Three strictly correlated electrons in a dot of 11 squares

In the continuous plane, the density ρ is constant on unit squares, listed with their lowest corners: A (1,0) 0.05, B (2,0) 0.05, C (0,1) 0.15, D (1,1) 0.15, E (2,1) 0.1, F (0,2) 0.3, G (1,2) 0.3, H (2,2) 0.25, J (0,3) 0.65, K (1,3) 0.55, L (2,3) 0.45. Pairs at distance d repel with w = 1/d. V is the least mean repulsion of any plan, a joint distribution of the 3 positions with density ρ.

Bounds on V are rounded outwards (lower ones down, upper ones up). Gaps come from the printed numbers.

With ∫rρ = (4.25, 8.55) and ∫r²ρ = 34.90, the mean d² of a pair is at most about (34.90 − 91.17/3) = 4.51, which would need a fixed centre of mass. As w is falling and convex in d², V ≥ 1.412.

A plan on cell centres becomes a continuous one, with the same distances, when all particles slide together across their cells. This one gives V ≤ 1.759:
probability | cells | d² | repulsion, rounded
0.05 | AJK | 10, 9, 1 | 0.316 + 0.333 + 1.000 = 1.649
0.05 | BFK | 8, 10, 2 | 0.354 + 0.316 + 0.707 = 1.377
0.05 | CHK | 5, 5, 2 | 0.447 + 0.447 + 0.707 = 1.601
0.1 | CJL | 4, 8, 4 | 0.500 + 0.354 + 0.500 = 1.354
0.1 | DJK | 5, 4, 1 | 0.447 + 0.500 + 1.000 = 1.947
0.05 | DJL | 5, 5, 4 | 0.447 + 0.447 + 0.500 = 1.394
0.05 | EFK | 5, 5, 2 | 0.447 + 0.447 + 0.707 = 1.601
0.05 | EJK | 8, 5, 1 | 0.354 + 0.447 + 1.000 = 1.801
0.2 | FHK | 4, 2, 2 | 0.500 + 0.707 + 0.707 = 1.914
0.3 | GJL | 2, 2, 4 | 0.707 + 0.707 + 0.500 = 1.914

For a lower bound, take any plan and round each coordinate up or down at random, independently and without bias, to a mesh of spacing h. That adds a variance of h²/6 on average, so if w″ ≤ κ the repulsion rises by at most κh²/6 for each pair and axis, or κh² in all. Lowering 1/d to (3c² − d²)/(2c³) for d < c makes κ = 2/c³. Whatever the plan, each cell's weight goes equally to its corners, giving node occupations m. So for any potential u on the nodes, the rounded plan costs at least the mesh bound, Σmu + min(repulsion − Σu), minimized over all their configurations. For h = 1 and c = 2.1, with an optimal u rounded:
y = 0, x = 1, 2, 3: m = 0.0125, 0.025, 0.0125; u = 0.08, 0.078, 0
y = 1, x = 0, 1, 2, 3: m = 0.0375, 0.0875, 0.0875, 0.0375; u = 0.194, 0.305, 0.302, 0.152
y = 2, x = 0, 1, 2, 3: m = 0.1125, 0.225, 0.2, 0.0875; u = 0.418, 0.6, 0.561, 0.34
y = 3, x = 0, 1, 2, 3: m = 0.2375, 0.45, 0.3875, 0.175; u = 0.498, 0.748, 0.709, 0.419
y = 4, x = 0, 1, 2, 3: m = 0.1625, 0.3, 0.25, 0.1125; u = 0.418, 0.6, 0.561, 0.34
Rounded down, Σmu is 1.6223 and the minimum is −0.2273, with particles at (0, 2), (2, 3) and (2, 3).

Finer meshes, with upper bounds from sliding plans across cells of side h (the best of which stands for V in gap/V), give
h | nodes | c | mesh bound | κh², rounded up | V ≥ | V ≤ | gap/V | time
1 | 19 | 2.1 | 1.395 | 0.216 | 1.179 | 1.759 | 36% | 0.02 s
1/2 | 59 | 1.8 | 1.513 | 0.086 | 1.427 | 1.633 | 13% | 0.07 s
1/3 | 121 | 1.7 | 1.543 | 0.046 | 1.497 | 1.614 | 7.3% | 0.3 s
1/4 | 205 | 1.6 | 1.562 | 0.031 | 1.531 | 1.608 | 4.8% | 1 s
1/6 | 439 | 1.5 | 1.579 | 0.017 | 1.562 | 1.603 | 2.6% | 12 s

Averages over the finest plan (uncertified):
one electron in | the others' centre | nearest neighbour
A, around (1.5, 0.5) | (1.4, 3.3) | 2.6
B, around (2.5, 0.5) | (1.2, 3.2) | 2.8
C, around (0.5, 1.5) | (1.7, 3.3) | 2.0
D, around (1.5, 1.5) | (1.3, 3.4) | 1.9
E, around (2.5, 1.5) | (1.0, 3.3) | 2.1
F, around (0.5, 2.5) | (1.9, 3.0) | 1.6
G, around (1.5, 2.5) | (1.3, 3.4) | 1.6
H, around (2.5, 2.5) | (0.9, 3.0) | 1.7
J, around (0.5, 3.5) | (1.8, 2.6) | 1.5
K, around (1.5, 3.5) | (1.4, 2.4) | 1.5
L, around (2.5, 3.5) | (0.9, 2.7) | 1.7